Order of two Bloch levels at A in a tetragonal lattice with space group P4/m

A particle in the infinite continuum has H = −∇² + V, with

V = −0.1 C₁ + 0.1 C₂ − 0.1 C₃
C₁ = cos x + cos y
C₂ = cos x cos z + cos y cos z
C₃ = cos(2x + y) + cos(x − 2y)

The coordinates are the phases bᵢ·r of the cell's reciprocal basis, so ∇² = ∂x² + ∂y² + 1.5∂z², with energies in units of ħ²b₁²/2m. Reciprocal vectors G = (h, j, l) have integer entries, and |G|² = h² + j² + 1.5l².

At Bloch vector k = (1/2, 1/2, 1/2), sector A is even under (x, y, z) → (−y, x, −z), and odd under (−x, −y, −z). Sector B is odd under (y, −x, −z) and (−y, x, z). Bound their lowest levels, E_A and E_B, and Δ = E_B − E_A.

Bounds are rounded outwards (lower ones down, upper ones up). Percentages, and bounds on Δ for this V, come from the printed numbers.

Term by term, V ≥ v = −(0.1×2 + 0.1×2 + 0.1×2) = −0.6.

Sector A has symmetrized waves of kinetic energy 0.875, 2.875, 2.875, …, of which 14 are needed.

function | kinetic energy t | mean square
f₁ = sin(x/2) sin(y/2) sin(z/2) | 0.875 | 1/8
f₂ = cos(3x/2 + y/2) sin(z/2) − cos(x/2 − 3y/2) sin(z/2) | 2.875 | 1/2
f₃ = cos(3x/2 − y/2) sin(z/2) − cos(x/2 + 3y/2) sin(z/2) | 2.875 | 1/2
f₄ = sin(x/2) sin(y/2) sin(3z/2) | 3.875 | 1/8
f₅ = sin(3x/2) sin(3y/2) sin(z/2) | 4.875 | 1/8
f₆ = cos(3x/2 + y/2) sin(3z/2) − cos(x/2 − 3y/2) sin(3z/2) | 5.875 | 1/2
f₇ = cos(3x/2 − y/2) sin(3z/2) − cos(x/2 + 3y/2) sin(3z/2) | 5.875 | 1/2
f₈ = cos(5x/2 + y/2) sin(z/2) − cos(x/2 − 5y/2) sin(z/2) | 6.875 | 1/2
f₉ = cos(5x/2 − y/2) sin(z/2) − cos(x/2 + 5y/2) sin(z/2) | 6.875 | 1/2
f₁₀ = sin(3x/2) sin(3y/2) sin(3z/2) | 7.875 | 1/8
f₁₁ = cos(5x/2 + 3y/2) sin(z/2) − cos(3x/2 − 5y/2) sin(z/2) | 8.875 | 1/2
f₁₂ = cos(5x/2 − 3y/2) sin(z/2) − cos(3x/2 + 5y/2) sin(z/2) | 8.875 | 1/2
f₁₃ = cos(5x/2 + y/2) sin(3z/2) − cos(x/2 − 5y/2) sin(3z/2) | 9.875 | 1/2
f₁₄ = cos(7x/2 + 3y/2) sin(z/2) − cos(3x/2 − 7y/2) sin(z/2) | 14.875 | 1/2

C₁f₁ = −f₁ − (1/4) f₂ + (1/4) f₃
C₂f₁ = (1/2) f₁ + (1/8) f₂ − (1/8) f₃ − (1/2) f₄ − (1/8) f₆ + (1/8) f₇
C₃f₁ = −(1/4) f₂ − (1/2) f₅ + (1/4) f₈ − (1/4) f₁₁
Vf₁ = 0.15 f₁ + 0.0625 f₂ − 0.0375 f₃ − 0.05 f₄ + 0.05 f₅ − 0.0125 f₆ + 0.0125 f₇ − 0.025 f₈ + 0.025 f₁₁
C₁f₂ = −f₁ + (1/2) f₃ − f₅ + (1/2) f₈
C₂f₂ = (1/2) f₁ − (1/4) f₃ − (1/2) f₄ + (1/2) f₅ + (1/4) f₇ − (1/4) f₈ − (1/2) f₁₀ + (1/4) f₁₃
C₃f₂ = −f₁ − (1/2) f₉ + (1/2) f₁₂ + (1/2) f₁₄
Vf₂ = 0.25 f₁ − 0.075 f₃ − 0.05 f₄ + 0.15 f₅ + 0.025 f₇ − 0.075 f₈ + 0.05 f₉ − 0.05 f₁₀ − 0.05 f₁₂ + 0.025 f₁₃ − 0.05 f₁₄

So f₁ has energy θ = 0.875 + 0.15 = 1.025, and squared couplings (after normalization) w₂ = 0.0625²×4 = 0.015625, w₃ = 0.0375²×4 = 0.005625, w₄ = 0.05² = 0.0025, w₅ = 0.05² = 0.0025, w₆ = 0.0125²×4 = 0.000625, w₇ = 0.0125²×4 = 0.000625, w₈ = 0.025²×4 = 0.0025 and w₁₁ = 0.025²×4 = 0.0025. Orthogonal to f₁ and f₂, H ≥ t + v ≥ 2.875 − 0.6 = 2.275. So E = 1.01 is a lower bound if the Schur complement of H − E on f₁ and f₂ is nonnegative. Each other function lowers that by at most the product of its couplings over t + v − E, which leaves 1/8 × [[a, b], [b, c]], with
a = 0.015 − 0.005625/1.265 − 0.0025/2.265 − 0.0025/3.265 − 0.00125/4.265 − 0.0025/5.265 − 0.0025/7.265 ≥ 0.00757
c = 7.46 − 0.0225/1.265 − 0.0025/2.265 − 0.0225/3.265 − 0.0025/4.265 − 0.0325/5.265 − 0.0025/6.265 − 0.01/7.265 − 0.0025/8.265 − 0.01/13.265 ≥ 7.42462
|b| = |0.25 − 0.01125/1.265 − 0.0025/2.265 − 0.0075/3.265 − 0.00125/4.265 − 0.0075/5.265| ≤ 0.23599
As a > 0 and ac ≥ b², E_A ≥ 1.01. From above, f₁ + u f₂ has energy (1.025 + 0.5 u + 11.5 u²)/(1 + 4 u²), and u = −0.034 gives E_A ≤ 1.0166.

Sector B starts at t = 0.875, 2.875, 2.875, …, of which 14 are needed.

function | t | mean square
g₁ = sin(x/2) sin(y/2) cos(z/2) | 0.875 | 1/8
g₂ = cos(3x/2 + y/2) cos(z/2) − cos(x/2 − 3y/2) cos(z/2) | 2.875 | 1/2
g₃ = cos(3x/2 − y/2) cos(z/2) − cos(x/2 + 3y/2) cos(z/2) | 2.875 | 1/2
g₄ = sin(x/2) sin(y/2) cos(3z/2) | 3.875 | 1/8
g₅ = sin(3x/2) sin(3y/2) cos(z/2) | 4.875 | 1/8
g₆ = cos(3x/2 + y/2) cos(3z/2) − cos(x/2 − 3y/2) cos(3z/2) | 5.875 | 1/2
g₇ = cos(3x/2 − y/2) cos(3z/2) − cos(x/2 + 3y/2) cos(3z/2) | 5.875 | 1/2
g₈ = cos(5x/2 + y/2) cos(z/2) − cos(x/2 − 5y/2) cos(z/2) | 6.875 | 1/2
g₉ = cos(5x/2 − y/2) cos(z/2) − cos(x/2 + 5y/2) cos(z/2) | 6.875 | 1/2
g₁₀ = sin(3x/2) sin(3y/2) cos(3z/2) | 7.875 | 1/8
g₁₁ = cos(5x/2 + 3y/2) cos(z/2) − cos(3x/2 − 5y/2) cos(z/2) | 8.875 | 1/2
g₁₂ = cos(5x/2 − 3y/2) cos(z/2) − cos(3x/2 + 5y/2) cos(z/2) | 8.875 | 1/2
g₁₃ = cos(5x/2 + y/2) cos(3z/2) − cos(x/2 − 5y/2) cos(3z/2) | 9.875 | 1/2
g₁₄ = cos(7x/2 + 3y/2) cos(z/2) − cos(3x/2 − 7y/2) cos(z/2) | 14.875 | 1/2

C₁g₁ = −g₁ − (1/4) g₂ + (1/4) g₃
C₂g₁ = −(1/2) g₁ − (1/8) g₂ + (1/8) g₃ − (1/2) g₄ − (1/8) g₆ + (1/8) g₇
C₃g₁ = −(1/4) g₂ − (1/2) g₅ + (1/4) g₈ − (1/4) g₁₁
Vg₁ = 0.05 g₁ + 0.0375 g₂ − 0.0125 g₃ − 0.05 g₄ + 0.05 g₅ − 0.0125 g₆ + 0.0125 g₇ − 0.025 g₈ + 0.025 g₁₁
C₁g₂ = −g₁ + (1/2) g₃ − g₅ + (1/2) g₈
C₂g₂ = −(1/2) g₁ + (1/4) g₃ − (1/2) g₄ − (1/2) g₅ + (1/4) g₇ + (1/4) g₈ − (1/2) g₁₀ + (1/4) g₁₃
C₃g₂ = −g₁ − (1/2) g₉ + (1/2) g₁₂ + (1/2) g₁₄
Vg₂ = 0.15 g₁ − 0.025 g₃ − 0.05 g₄ + 0.05 g₅ + 0.025 g₇ − 0.025 g₈ + 0.05 g₉ − 0.05 g₁₀ − 0.05 g₁₂ + 0.025 g₁₃ − 0.05 g₁₄

Here θ = 0.875 + 0.05 = 0.925, and w₂ = 0.0375²×4 = 0.005625, w₃ = 0.0125²×4 = 0.000625, w₄ = 0.05² = 0.0025, w₅ = 0.05² = 0.0025, w₆ = 0.0125²×4 = 0.000625, w₇ = 0.0125²×4 = 0.000625, w₈ = 0.025²×4 = 0.0025 and w₁₁ = 0.025²×4 = 0.0025. Keeping g₁ and g₂, with E = 0.9188 below 2.875 − 0.6:
a = 0.0062 − 0.000625/1.3562 − 0.0025/2.3562 − 0.0025/3.3562 − 0.00125/4.3562 − 0.0025/5.3562 − 0.0025/7.3562 ≥ 0.00283
c = 7.8248 − 0.0025/1.3562 − 0.0025/2.3562 − 0.0025/3.3562 − 0.0025/4.3562 − 0.0125/5.3562 − 0.0025/6.3562 − 0.01/7.3562 − 0.0025/8.3562 − 0.01/13.3562 ≥ 7.81544
|b| = |0.15 − 0.00125/1.3562 − 0.0025/2.3562 − 0.0025/3.3562 − 0.00125/4.3562 − 0.0025/5.3562| ≤ 0.14652
As a > 0 and ac ≥ b², E_B ≥ 0.9188. From above, g₁ + u g₂ has energy (0.925 + 0.3 u + 11.5 u²)/(1 + 4 u²), and u = −0.019 gives E_B ≤ 0.9222.

So far −0.0978 ≤ Δ ≤ −0.0878, which already puts B lower. Now let P project on a sector's n functions of least kinetic energy, listed above or not. Ritz's upper bound ignores the rest. Schur's lower bound keeps the couplings to them, but lowers V to −0.6 among them. Aronszajn's lowers W = V + 0.6 ≥ 0 to WP(PWP)⁻¹PW, and also bounds the second level, which Temple's inequality needs.

sector | n | Ritz (upper) | Schur | Aronszajn | Temple | (upper − best lower)/splitting | time
A | 1 | 1.025 | 1.005 | 1.005 | 0.998 | 22% | 5 ms
A | 3 | 1.0142 | 1.0115 | 1.0115 | 1.0087 | 2.9% | 4 ms
A | 7 | 1.01269 | 1.01195 | 1.01195 | 1.01020 | 0.80% | 5 ms
A | 19 | 1.0120270 | 1.0120248 | 1.0120248 | 1.0120128 | 0.0024% | 6 ms
A | 46 | 1.01202500 | 1.01202498 | 1.01202498 | 1.01202486 | 2.2×10⁻⁵% | 10 ms
B | 1 | 0.9250 | 0.9174 | 0.9175 | 0.9120 | 8.1% | 5 ms
B | 3 | 0.9219 | 0.9190 | 0.9190 | 0.9162 | 3.1% | 5 ms
B | 7 | 0.92026 | 0.91946 | 0.91946 | 0.91774 | 0.87% | 4 ms
B | 19 | 0.91954124 | 0.91954065 | 0.91954065 | 0.91953728 | 0.00064% | 6 ms

Hence −0.09248435 ≤ Δ ≤ −0.09248374, and B is lower. Among all the levels at this k (uncertified), E_A is band 8 and E_B is band 7.

First-order perturbation theory gives Δ = −0.1. Second order gives 1.025 − 0.02125/2 − 0.0025/3 − 0.0025/4 − 0.00125/5 − 0.0025/6 − 0.0025/8 ≈ 1.0119375 for A, which is provably too low, by about 0.095% of |Δ|. For B it gives 0.925 − 0.00625/2 − 0.0025/3 − 0.0025/4 − 0.00125/5 − 0.0025/6 − 0.0025/8 ≈ 0.9194375, which is provably too low, by about 0.11% of |Δ|.

By Hellmann–Feynman, ⟨C⟩ is a level's slope in that term's amplitude. The means in the converged states are uncertified, and the last column is proved.

term | mean in f₁ | in state A | in g₁ | in state B | Δ without the term
C₁ | −1 | −0.90 | −1 | −0.95 | [−0.0975, −0.0974]
C₂ | 1/2 | 0.43 | −1/2 | −0.49 | [−0.000001, 0.000001]
C₃ | 0 | 0.09 | 0 | 0.06 | [−0.0949, −0.0948]